A strict-correlation bound on the ground state of three electrons hopping on 10 sites of a triangular lattice

A finite lattice model has three spin-polarized electrons, at most one per site. Along two unit vectors at 60°, the sites are A (3,0), B (0,1), C (1,1), D (2,1), E (3,1), F (0,2), G (1,2), H (2,2), J (0,3), K (1,3):

       A
  B C D E
   F G H
    J K

The Coulomb pair energy 120/r is rounded to w = 120, 69, 60, 45, 40 at squared distances r² = 1, 3, 4, 7, 9. An attraction −w to H (−170 on the site itself) gives the rounded site energies v = A −69, B −45, C −69, D −120, E −120, F −60, G −120, H −170, J −69, K −120. With n_i counting the particles on site i, the Hamiltonian is Ĥ = T + Σ v_i n_i + W, where W is the total repulsion and T hops with amplitude −t = −30 along the bonds AD, AE, BC, BF, CD, CF, CG, DE, DG, DH, EH, FG, FJ, GH, GJ, GK, HK, JK. E₀ is its lowest eigenvalue.

Bounds are rounded outwards (lower ones down, upper ones up). Gaps come from the printed numbers.

The pair energies are
   B   C   D   E   F   G   H   J   K
A 45  69 120 120  45  60  69  40  45
B    120  60  40 120  69  45  60  45
C        120  60 120 120  69  69  60
D            120  69 120 120  60  69
E                 45  69 120  45  60
F                    120  60 120  69
G                        120 120 120
H                             69 120
J                                120

Upper bounds. Without hopping, the best configuration (list of occupied sites) is BEK, with repulsion 40 + 45 + 60 = 145 and site energy −285, so E₀ ≤ −140. A trial vector from diagonalizing 120 states gives E₀ ≤ −315.80, with ⟨n⟩ = A 0.22, B 0.29, C 0.26, D 0.22, E 0.47, F 0.30, G 0.20, H 0.40, J 0.14, K 0.50. Gaps are relative to the 175.80 that hopping gains.

Lower bounds. For any potential u, Ĥ = (T + Σ (v_i + u_i) n_i) + (W − Σ u_i n_i). The first part describes free fermions, and is at least the sum of its lowest filled levels, which are rounded down here. The second is classical, and is at least its minimum over the 120 configurations.
1. Take u = 0. The filled levels sum to −240.70 − 165.41 − 148.45 = −554.56. The classical minimum is 135, at ABK. So E₀ ≥ −419.56 (gap 59%).
2. Take u = −v, which leaves bare hopping. The filled levels sum to −119.54 − 65.93 − 45.11 = −230.58. The classical minimum is 145 − 285 = −140, at BEK. So E₀ ≥ −370.58 (gap 31%).
3. Take the mean field of the trial occupations, Σ_{j≠i} w_ij ⟨n_j⟩, rounded and shifted: u = (23, 0, 60, 95, 20, 40, 112, 69, 54, 19). The filled levels sum to −176.86 − 125.61 − 99.51 = −401.98. The classical minimum is 207 − 183 = 24, at CHJ. So E₀ ≥ −377.98 (gap 35%).
4. Maximize over u, which is Kohn–Sham theory with the strictly correlated functional, and round: u = (15, 0, 44, 86, 48, 33, 108, 104, 37, 66). The filled levels sum to −159.44 − 112.72 − 89.53 = −361.69. The classical minimum is 174 − 152 = 22, at AFH (tied with 9 others). So E₀ ≥ −339.69 (gap 14%).

Before u is rounded, mixtures of the free ground states and of the classical minima share one density, A 0.26, B 0.30, C 0.28, D 0.24, E 0.43, F 0.29, G 0.22, H 0.38, J 0.18, K 0.42 (uncertified). The determinant of the filled levels is itself a trial state, with energy at most −310.8. The gap of 23.89 has two sources: the trial vector lies 3.59 above step 4's sum of levels and 20.30 above its classical minimum. Eight of the vector's likeliest configurations are
configuration | repulsion W | Σu | W − Σu above its minimum | probability
EFK | 45 + 60 + 69 = 174 | 147 | 5 | 0.067
CEK | 60 + 60 + 60 = 180 | 158 | 0 | 0.067
BEK | 40 + 45 + 60 = 145 | 114 | 9 | 0.060
EFH | 45 + 120 + 60 = 225 | 185 | 18 | 0.041
DFK | 69 + 69 + 69 = 207 | 185 | 0 | 0.034
AFH | 45 + 69 + 60 = 174 | 152 | 0 | 0.034
BDK | 60 + 45 + 69 = 174 | 152 | 0 | 0.031
CEH | 60 + 69 + 120 = 249 | 196 | 31 | 0.030

Changing the hopping, with u optimized anew and each gap relative to that hopping's gain:
t | E₀ ≥, with u = 0 | E₀ ≥, best u | E₀ ≤ | gap
2 | −280.0 | −144.52 | −141.91 | 137%
8 | −299.7 | −179.91 | −167.28 | 46%
20 | −357.8 | −265.72 | −244.80 | 20%
30 | −419.6 | −339.69 | −315.80 | 14%
80 | −782.6 | −718.22 | −689.43 | 5.2%
200 | −1697.6 | −1636.01 | −1606.37 | 2.0%